Sums of squares for the XXZ chain

Each site n ∈ ℤ has a spin ½, with Pauli matrices Xₙ, Yₙ, Zₙ, and

H = Σₙ [XₙXₙ₊₁ + YₙYₙ₊₁ + 0.5 ZₙZₙ₊₁].

Bound the ground-state energy per site, e, by writing H as a constant plus squares.

Bounds are rounded outwards (lower ones down, upper ones up). Gaps come from the printed numbers, unless stated otherwise.

Term by term, e ≥ −2.5. Anticommuting terms do better: (X₁X₂ + Y₂Y₃)² = 2, which leaves 0.5Z₁Z₂, so e ≥ −0.5 − √2 ≥ −1.915.

A square A†A has a nonnegative mean, and a Pauli string's lies in [−1, 1]. Write ≃ for equality once summed over translates.
A = 10 + 2X₁X₂ + 6Y₁Y₂ + 4X₂X₃ + 3Z₂Z₃ has A†A = 165 + 40X₁X₂ + 120Y₁Y₂ − 24Z₁Z₂ + 80X₂X₃ − 24Y₂Y₃ + 60Z₂Z₃ + 16X₁X₃ ≃ 165 + 120X₁X₂ + 96Y₁Y₂ + 36Z₁Z₂ + 16X₁X₃.
B = 9 + 7X₁X₂ − 2X₂X₃ + 5Y₂Y₃ + 3Z₂Z₃ has B†B = 168 + 126X₁X₂ − 66X₂X₃ + 102Y₂Y₃ + 74Z₂Z₃ − 28X₁X₃ ≃ 168 + 60X₁X₂ + 102Y₁Y₂ + 74Z₁Z₂ − 28X₁X₃.
The summand of H is then ≃ 0.00655 A†A + 0.00357 B†B − 1.68051 − 0.0002 X₁X₂ + 0.00706 Y₁Y₂ + 0.00002 Z₁Z₂ − 0.00484 X₁X₃, so e ≥ −1.68051 − 0.0002 − 0.00706 − 0.00002 − 0.00484 = −1.69263.

Matrix-product states of bond dimension χ give e ≤ −1.460 (χ = 2), −1.494 (χ = 4) and −1.499 (χ = 8 to 32). From its unrounded means, the best has ⟨A†A⟩ = 17.1 and ⟨B†B⟩ = 20.8. With their weights these contribute 0.112 + 0.074 = 0.186 to its excess of about 0.194 over −1.69263, and the leftover strings the rest. The best product state found has −1.000, which puts the correlation energy at about 0.499. Gaps to −1.499 below are fractions of that.

A semidefinite program finds the best squares built from all strings, of limited length, in a window of sites, with leftover terms of H bounded by their size:

most factors | most sites spanned | window | strings | e ≥ | gap | time
1 | 1 | 4 | 13 | −2.5 | 201% | 0.01 s
1 | 1 | 12 | 37 | −2.5 | 201% | 0.02 s
2 | 2 | 4 | 40 | −1.687 | 38% | 0.02 s
2 | 2 | 10 | 112 | −1.547 | 9.6% | 0.05 s
2 | 3 | 6 | 100 | −1.582 | 17% | 0.05 s
3 | 3 | 4 | 112 | −1.687 | 38% | 0.04 s
3 | 3 | 6 | 208 | −1.579 | 16% | 0.1 s
2 | 3 | 10 | 184 | −1.539 | 8.0% | 0.2 s
3 | 3 | 8 | 304 | −1.544 | 9.0% | 0.9 s
3 | 3 | 12 | 496 | −1.521 | 4.4% | 5 s
3 | 4 | 6 | 397 | −1.579 | 16% | 0.6 s
4 | 4 | 6 | 640 | −1.579 | 16% | 2 s

So −1.521 ≤ e ≤ −1.499. The lower bound comes from the row (3, 3, 12), by a separate certificate that is not printed. The row (2, 3, 10) falls from −1.539 to −1.566 when the squares may not use Zₙ anywhere, −1.557 without XₙYₙ₊₁, −1.557 without YₙXₙ₊₁, −1.540 without Xₙ and −1.540 without Yₙ. Dropping the identity, YₙYₙ₊₁ or XₙXₙ₊₁ alone widens its unrounded gap by under 2%. Other strings, which it uses no more than these, were not tested.

uncertified mean | best row's optimum | trial state
XₙXₙ₊₁ | −0.632 | −0.625
YₙYₙ₊₁ | −0.632 | −0.625
ZₙZₙ₊₁ | −0.513 | −0.500
XₙXₙ₊₂ | 0.329 | 0.321